A copper complex with 9 nuclei, in a field

An electron spin 1/2 has H = 50 Sᶻ + Σ A S·I (model values, MHz) with 1 × ⁶³Cu (I = 3/2, A = 50) and 8 × ³¹P (I = 1/2, A = 5). Bound the lowest energy E at M = Sᶻ + Σ Iᶻ = −4, 0 and 3.

Bounds are rounded outwards (lower ones down, upper ones up), and the pieces' minima and the coefficients in Hψ/ψ are rounded down. Gains and percentages come from the printed bounds.

A star of bonds has no sign problem, so by Perron–Frobenius each group's total spin K is maximal in the lowest state, K = (3/2, 4). Give each a piece A S·K + βSᶻ − μm, with m = Sᶻ + Kᶻ. These sum to H − μM if Σβ = 50 + μ, and then E ≥ μM + the sum of their minima. Their lower Breit–Rabi levels are −A/4 − μm − ½√(A²(K+½)² + 2Aβm + β²), or AK/2 ± β/2 − μm in the stretched states m = ±(K+½). With μ = 0, β = (50, 0) gives E ≥ −78.644 − 12.500 = −91.144 at every M.

Barta's bound is E ≥ min Hψ/ψ for any ψ > 0, with the off-diagonal elements made negative. View a group as 2K qubits with n up, and take ψ = Π zⁿ. To the diagonal energy, flip-flops add −Σ|A|z(2K − n)/2 with the electron up, and −Σ|A|n/(2z) with it down.

M = −4. The basis state Sᶻ = −1/2, Kᶻ = (1/2, −4) gives E ≤ −(50 + 50×1/2 − 5×4)/2 = −27.5. With μ = −7 the minima are:
  A = 50, β = 27, at m = −1: −12.5 − 7 − ½√(100² − 2700 + 27²) ≥ −64.303
  A = 5, β = 16, at m = −7/2: −1.25 − 24.5 − ½√(22.5² − 560 + 16²) ≥ −32.861
So E ≥ −64.303 − 32.861 + 28 = −69.164. With z = (0.86, 0.049), Hψ/ψ is at least:
  electron up, Σn = 1: −87.98 + 46.5n₁ + 2.622n₂, least at (0, 1): −85.358
  electron down, Σn = 2: 22.5 − 54.07n₁ − 53.521n₂, least at (2, 0): −85.64
So E ≥ −85.64 by Barta. Diagonalizing 5 states certifies [−65.673, −65.672], with ⟨Kᶻ⟩ ≈ (0.03, −3.91).

M = 0. The basis state Sᶻ = −1/2, Kᶻ = (3/2, −1) gives E ≤ −(50 + 50×3/2 − 5×1)/2 = −60. With μ = −2 the minima are:
  A = 50, β = 26, at m = 1: −12.5 + 2 − ½√(100² + 2600 + 26²) ≥ −68.111
  A = 5, β = 22, at m = −3/2: −1.25 − 3 − ½√(22.5² − 330 + 22²) ≥ −17.098
So E ≥ −68.111 − 17.098 = −85.209. With z = (1.35, 1.35), Hψ/ψ is at least:
  electron up, Σn = 5: −150.75 + 58.75n₁ + 5.875n₂, least at (0, 5): −121.375
  electron down, Σn = 6: 22.5 − 43.519n₁ − 4.352n₂, least at (3, 3): −121.113
So E ≥ −121.375 by Barta. Diagonalizing 8 states certifies [−78.833, −78.832], with ⟨Kᶻ⟩ ≈ (1.20, −0.87).

M = 3. The basis state Sᶻ = −1/2, Kᶻ = (3/2, 2) gives E ≤ −(50 + 50×3/2 + 5×2)/2 = −67.5. With μ = −1 the minima are:
  A = 50, β = 37, at m = 1: −12.5 + 1 − ½√(100² + 3700 + 37²) ≥ −72.878
  A = 5, β = 12, at m = 5/2: −1.25 + 2.5 − ½√(22.5² + 300 + 12²) ≥ −14.164
So E ≥ −72.878 − 14.164 − 3 = −90.042. With z = (1.5, 24), Hψ/ψ is at least:
  electron up, Σn = 8: −615 + 62.5n₁ + 62.5n₂, least at (3, 5): −115
  electron down, Σn = 9: 22.5 − 41.667n₁ − 2.605n₂, least at (3, 6): −118.131
So E ≥ −118.131 by Barta. Diagonalizing 7 states certifies [−83.843, −83.842], with ⟨Kᶻ⟩ ≈ (1.32, 2.05).

Each bound's distance from the upper end of E's enclosure, relative to that end's gain below the basis state. The last two bounds optimize a log ψ that is quadratic in the n's:
M | gain | pieces | Barta | quadratic, lower | quadratic, upper
−4 | 38.172 | 9.1% | 52% | −65.673 (<0.01%) | −65.672 (<0.01%)
0 | 18.832 | 34% | 226% | −80.90 (11%) | −78.764 (0.36%)
3 | 16.342 | 38% | 210% | −85.07 (7.5%) | −83.832 (0.061%)